How densely can bosons fill a Landau level with some angular momenta forbidden?

Two species of bosons, in equal numbers, occupy one Landau level of the infinite plane, with magnetic length 1, and m is a pair's relative angular momentum. We bound the greatest filling ν, in particles per flux quantum, at which (a) no like pair has m = 0, and no unlike pair m = 0 or 3; (b) no like pair has m = 0 or 2, and no unlike pair m = 0, 1 or 3; (c) no like pair has m = 0, 2 or 4, and no unlike pair m = 1.

Ceilings on ν are rounded up, and ratios come from the printed numbers.

A particle has on average aₘ ≥ 0 partners of relative angular momentum m in its own species, and bₘ ≥ 0 in the other. The guiding centres Rⱼ have three nonnegative structure factors s = ⟨|Σⱼσⱼ exp(ik·Rⱼ)|²⟩/N, averaged over angles. In s₊, σ = 1 and the mean density's peak is removed; in s₋, σ = ±1 by species; and in sₓ, σ flips the species. With [f] = ∫s f exp(−x/2) dx, x = k² and Laguerre's Lₘ(x),

aₘ = ν − 2(−1)ᵐ + ([Lₘ]₊ + [Lₘ]₋)/2, bₘ = ν + ([Lₘ]₊ − [Lₘ]₋)/2, [Lₘ]ₓ = (−1)ᵐ(2 + bₘ).

The last relation holds because swapping a pair's labels is, by the statistics, swapping its positions. Likewise aₘ = 0 for odd m. A nonnegative function has a nonnegative moment, and adding amplitudes until only ν is left caps ν. Interval arithmetic proves each inequality for all x ≥ 0.

(a) a₀ = b₀ = b₃ = 0. Laughlin's Π(zᵢ − zⱼ)², with the species apart, reaches ν = 1/2.
W₊ = L₀ ≥ 0

So 0 ≤ [W₊]₊ = 2 − 2ν, and ν ≤ 1.0000.

(b) a₀ = a₂ = b₀ = b₁ = b₃ = 0. Laughlin's Π(zᵢ − zⱼ)⁴, with the species apart, reaches ν = 1/4.
W₊ = 0.7235L₀ + 0.2215L₁ + 0.0555L₂ − 0.0005L₃ = 1 − 0.331x + 0.054x²/2 + 0.0005x³/6 ≥ 0
W₋ = 0.0555L₀ − 0.0005L₁ + 0.0555L₂ − 0.0005L₃ = 0.11 − 0.109x + 0.054x²/2 + 0.0005x³/6 ≥ 0
Y = 0.001L₀ ≥ 0

x | 0.5 | 1 | 2 | 4 | 5.6 | 6 | 10 | 15
W₊ | 0.841 | 0.696 | 0.447 | 0.113 | 0.008 | 0.004 | 0.473 | 2.391
W₋ | 0.062 | 0.028 | 0.001 | 0.111 | 0.361 | 0.446 | 1.803 | 4.831
Y | 0.001 | 0.001 | 0.001 | 0.001 | 0.001 | 0.001 | 0.001 | 0.001

So 0 ≤ [W₊]₊ + [W₋]₋ + [Y]ₓ = 1.342 − 2ν, and ν ≤ 0.6710.

(c) a₀ = a₂ = a₄ = b₁ = 0. Halperin's state, with powers 6 (like) and 2 (unlike), reaches ν = 1/4.
W₊ = 0.42L₀ + 0.24L₁ + 0.175L₂ + 0.1L₃ + 0.06L₄ + 0.02L₅ − 0.005L₇ = 1.01 − 1.195x + 0.93x²/2 − 0.365x³/6 − 0.015x⁴/24 + 0.085x⁵/120 − 0.035x⁶/720 + 0.005x⁷/5040 ≥ 0
W₋ = W₊ ≥ 0

x | 0.5 | 1 | 1.6 | 2.2 | 4 | 6.3 | 7.9 | 10
W₊ | 0.521 | 0.219 | 0.042 | 0.0004 | 0.159 | 0.123 | 0.047 | 0.620

So 0 ≤ [W₊]₊ + [W₋]₋ = 1.2 − 2.02ν, and ν ≤ 0.5941.

Optimized ceilings on ν follow, first from the pair constraints up to a given m, and last with one group of them left out.

Constraints | (a) | (b) | (c) | Time
m ≤ 3 | 1.0000 | 0.6667 | – | 0.04 s
m ≤ 4 | – | – | 0.6667 | 0.06 s
m ≤ 5 | 0.9565 | 0.6225 | 0.6667 | 0.07 s
m ≤ 7 | 0.9397 | 0.6147 | 0.5804 | 0.1 s
m ≤ 11 | 0.9342 | 0.5961 | 0.5626 | 0.2 s
m ≤ 15 | 0.9340 | 0.5947 | 0.5555 | 0.3 s
m ≤ 19 | 0.9334 | 0.5939 | 0.5550 | 0.3 s
m ≤ 19 without the statistics' zeros | 1.0001 | 1.0001 | 1.4898 | –
m ≤ 19 without aₘ ≥ 0 | 0.9343 | 0.5973 | 0.5770 | –
m ≤ 19 without bₘ ≥ 0 | 0.9471 | 0.6173 | 0.5550 | –
m ≤ 19 without sₓ ≥ 0 | 0.9873 | 0.5946 | 0.5550 | –

So the greatest filling lies (a) between 1/2 and 0.9334, a ratio of 1.87; (b) between 1/4 and 0.5939, a ratio of 2.38; (c) between 1/4 and 0.5550, a ratio of 2.22. With pair constraints alone, the relaxations' optima begin with these uncertified amplitudes, where 0 means under 0.0005:

m | 0 | 1 | 2 | 3 | 4 | 5 | 6 | 7 | 8 | 9
(a) aₘ | 0 | 0 | 1.91 | 0 | 1.58 | 0 | 4.78 | 0 | 0 | 0
(a) bₘ | 0 | 2.84 | 0.95 | 0 | 0.81 | 0 | 2.36 | 0 | 0 | 0.73
(b) aₘ | 0 | 0 | 0 | 0 | 1.48 | 0 | 3.21 | 0 | 1.47 | 0
(b) bₘ | 0 | 0 | 3.59 | 0 | 0.40 | 0 | 0 | 0 | 0 | 0
(c) aₘ | 0 | 0 | 0 | 0 | 0 | 0 | 5.94 | 0 | 0 | 0
(c) bₘ | 0.77 | 0 | 1.20 | 0.001 | 0.60 | 0.001 | 2.09 | 0.001 | 0.86 | 0.002